Bottom of the lowest band, from local energies, in a body-centred cubic lattice with space group I4₁32

A particle in the infinite continuum has H = −∇² + V, where

V = −10 C₁
C₁ = sin 3x cos y − cos 3x sin z + cyclic

Lengths are in units of a/2π and energies of (2πħ/a)²/2m, for a cube of side a. Reciprocal vectors G = (h, j, l) have integer entries with h + j + l even, and |G|² = h² + j² + l². Bound the least energy E₀, which is measured from V's mean. “+ cyclic” adds the two images, under x → y → z → x, of all the terms before it in its sum.

Bounds are rounded outwards (lower ones down, upper ones up). Percentages come from the printed numbers.

Term by term V ≥ −(10×6) = −60, and subdividing the cell proves V ≥ v = −30.1. To improve on E₀ ≥ −30.1, write H = (∇ + ∇S)†·(∇ + ∇S) + ε, with S real and periodic. Here ε = V + ∇²S − |∇S|² is the local energy of exp(−S). The first term is nonnegative and annihilates exp(−S), so min ε ≤ E₀ ≤ max ε (Barta).

Build S from C₁. Each symmetrized wave C below has −∇²C = tC, so its coefficient in ∇Cᵢ·∇Cⱼ is that in CᵢCⱼ times (tᵢ + tⱼ − t)/2.

wave | t | size at most
C₁ | 10 | 6
C₂ = cos(2x + 2y) + cos(2x − 2y) + cyclic | 8 | 6
C₃ = sin 3x sin 2y cos z − cos 3x sin y sin 2z + cyclic | 14 | 6
C₄ = cos 4x cos 2y − cos 4x cos 2z + cyclic | 20 | 6
C₅ = cos 3x sin 3y sin 2z + cyclic | 22 | 3
C₆ = sin 4x cos 3y sin z + sin 4x cos y sin 3z + cyclic | 26 | 6
C₇ = cos(4x + 4y) + cos(4x − 4y) + cyclic | 32 | 6
C₈ = sin 6x cos y sin z + cyclic | 38 | 3
C₉ = cos 6x cos 2y + cos 6x cos 2z + cyclic | 40 | 6

C₁² = 3/2 − (1/4) C₂ + C₃ + (1/2) C₄ − C₅ + C₆ + (1/4) C₇ − C₈ − (1/4) C₉, so |∇C₁|² = 15 − (3/2) C₂ + 3 C₃ + C₅ − 3 C₆ − (3/2) C₇ + 9 C₈ + (5/2) C₉

For S = s₁C₁, ε has mean −15 s₁², and its terms include C₁ times −10 − 10 s₁.

The coefficient −1 would make ∇²S cancel V. Tuned for a term-by-term estimate, S = −0.26 C₁ gives
ε = −1.014 − 7.4 C₁ + 0.1014 C₂ − 0.2028 C₃ − 0.0676 C₅ + 0.2028 C₆ + 0.1014 C₇ − 0.6084 C₈ − 0.169 C₉.
The waves add up to at most 51.10 in size, so E₀ ≥ −52.2, which is no better than v.

Tuned for the true minimum, S = −0.51 C₁ gives
ε = −3.9015 − 4.9 C₁ + 0.39015 C₂ − 0.7803 C₃ − 0.2601 C₅ + 0.7803 C₆ + 0.39015 C₇ − 2.3409 C₈ − 0.65025 C₉.
Subdivision proves −15.8 ≤ ε ≤ 15 everywhere.

Since min ε is concave in S, it can be maximized numerically, and then proved by subdivision. The listed waves join S in order of their terms' sizes in the last ε above. The shortfall is measured from the upper end of −11.47 ≤ E₀ ≤ −11.46, which Ritz's method and a Schur complement give in 578 fully symmetric functions (the ground state is positive, so it has that symmetry).

waves in S | rounded coefficient of C₁ | E₀ ≥ | relative shortfall | time
C₁ | −0.51 | −15.8 | 38% | 0.8 s
+ C₃, C₈ | −0.66 | −14.9 | 30% | 0.7 s
+ C₂, C₆, C₉ | −0.67 | −13.2 | 15% | 0.7 s
+ C₄, C₅, C₇ | −0.67 | −12.9 | 13% | 0.7 s

The dual of the first row minimizes the energy over densities subject only to the uncertainty relation ⟨−∇²⟩ ≥ 25 ⟨C₁⟩²/⟨15 − (3/2) C₂ + 3 C₃ + C₅ − 3 C₆ − (3/2) C₇ + 9 C₈ + (5/2) C₉⟩. These means are uncertified:

mean of | relaxed density | ground state
C₁ | 2.1 | 1.9
−∇² | 5.3 | 7.7

Second-order perturbation theory gives −10²×(3/2)/10 ≈ −15.00, which is provably too low, by about 31% of |E₀|.